A Landau-level droplet of eight bosons at L = 31 with contact repulsion: bounds from smaller clusters

Eight bosons in the plane are restricted to one Landau level, with orbitals of angular momentum 0, 1, 2, … and total angular momentum L = 31, which leaves 2,857 states. A pair of relative angular momentum m (even) has the energy V_m = 1 at m = 0 and 0 beyond. Bound the least interaction energy E.

Bounds are rounded outwards (lower ones down, upper ones up), the certificate's constant down, and the first term of each S(x) up. Gaps come from the printed numbers.

The energy is Σ V_m n_m, where n_m ≥ 0 is the mean number of pairs with that m, so conditions on the n_m bound it from below. The m of the 28 pairs sum to 8/2 times the part of L that isn't in the centre of mass, so Σ m n_m ≤ 8·31/2 = 124, a mean m ≤ 31/7. That allows n₂ = 28, so it gives only E ≥ 0.

The guiding-centre structure factor at wave number √x is a mean square. Averaged over directions, that says S(x) = 4 exp(x/2) + Σ n_m L_m(x) ≥ 0, with Laguerre's L_m. With the first term rounded up, that optimum has S(1.5) ≈ 8.47 + 28·(−0.875) ≈ −16.0. Imposing it at 19 points up to x = 5 gives 0.63, at n₀ ≈ 0.634, n₂ ≈ 15.95, n₆ ≈ 3.17, n₈ ≈ 7.06 and n₁₄ ≈ 1.19 (rounded afterwards). The rounded certificate is V_m ≥ 0.3503 − 0.0367 m + 0.512 L_m(0.8) + 0.11 L_m(2) + 0.027 L_m(2.5) for m = 0, 2, …, 30, so E ≥ 28·0.3503 − 0.0367·124 − 0.512·5.97 − 0.11·10.88 − 0.027·13.97 ≥ 0.62. The unrounded certificate, which isn't printed, proves the stronger 0.63.

Clusters give another bound. Let e_k(M) be the least energy of k particles with angular momentum M. Any k of the eight have the same energy per pair as the whole, and a mean internal M ≤ 31(k − 1)/7, so the lower convex hull of e_k over all M ≤ 31 bounds that energy. Only M near the mean are listed, but the hull also takes in the others, bounded by diagonalization or by the hull for k − 1.
k = 3, mean M ≤ 62/7: the bound on e₃(6) is already 0, so there is no gain.
k = 4, mean M ≤ 93/7: the bound on e₄(12) is already 0, so there is no gain.
k = 5, mean M ≤ 124/7: for M = 13 to 22, e₅ ≥ 1.2296, 1.2296, 0.6294, 0.6294, 0.6294, 0.6294, 0.6294, 0, 0, 0. The hull rests on M = 15 and 20, so E ≥ (28/10)·[(16/35)·0.6294 + (19/35)·0] ≥ 0.80.
k = 6, mean M ≤ 155/7: for M = 18 to 27, e₆ ≥ 1.7095, 1.7095, 1.1409, 1.1409, 1.1409, 1.1409, 0.6185, 0.6185, 0.6185, 0.6185. The hull rests on M = 20 and 24, so E ≥ (28/15)·[(13/28)·1.1409 + (15/28)·0.6185] ≥ 1.60.

From above, the best single configuration, in the orbitals 0² 4⁵ 11¹ (exponents are occupations), has n₀, n₂, …, n₁₄ ≈ 5.40, 10.32, 3.87, 2.47, 3.69, 0.84, 0.04, 1.36 and, from all its unrounded n_m, E ≤ 5.41. Diagonalization gives 2.83, 11.33, 4.03, 4.07, 2.51, 1.78, 0.86, 0.48 and E ≤ 2.84, with one unit of L in the centre of mass.
bound | largest matrix | E ≥ | gap/2.84 | time
pairs | 1 | 0.00 | 100% | –
pairs and S(x) | 1 | 0.63 | 78% | 9 ms
k = 3 | 21 | 0.00 | 100% | 10 ms
k = 4 | 84 | 0.00 | 100% | 20 ms
k = 5 | 255 | 0.80 | 72% | 40 ms
k = 6 | 1057 | 1.60 | 44% | 1 s

For L = 28 to 33, the best of these methods, rerun at each L (reaching k = 7, 7, 6, 6, 6 and 6, with clusters capped at 1,600 states), put E in [2.70, 3.26], [2.60, 3.26], [1.78, 2.84], [1.60, 2.84], [1.43, 2.45], [1.25, 2.45].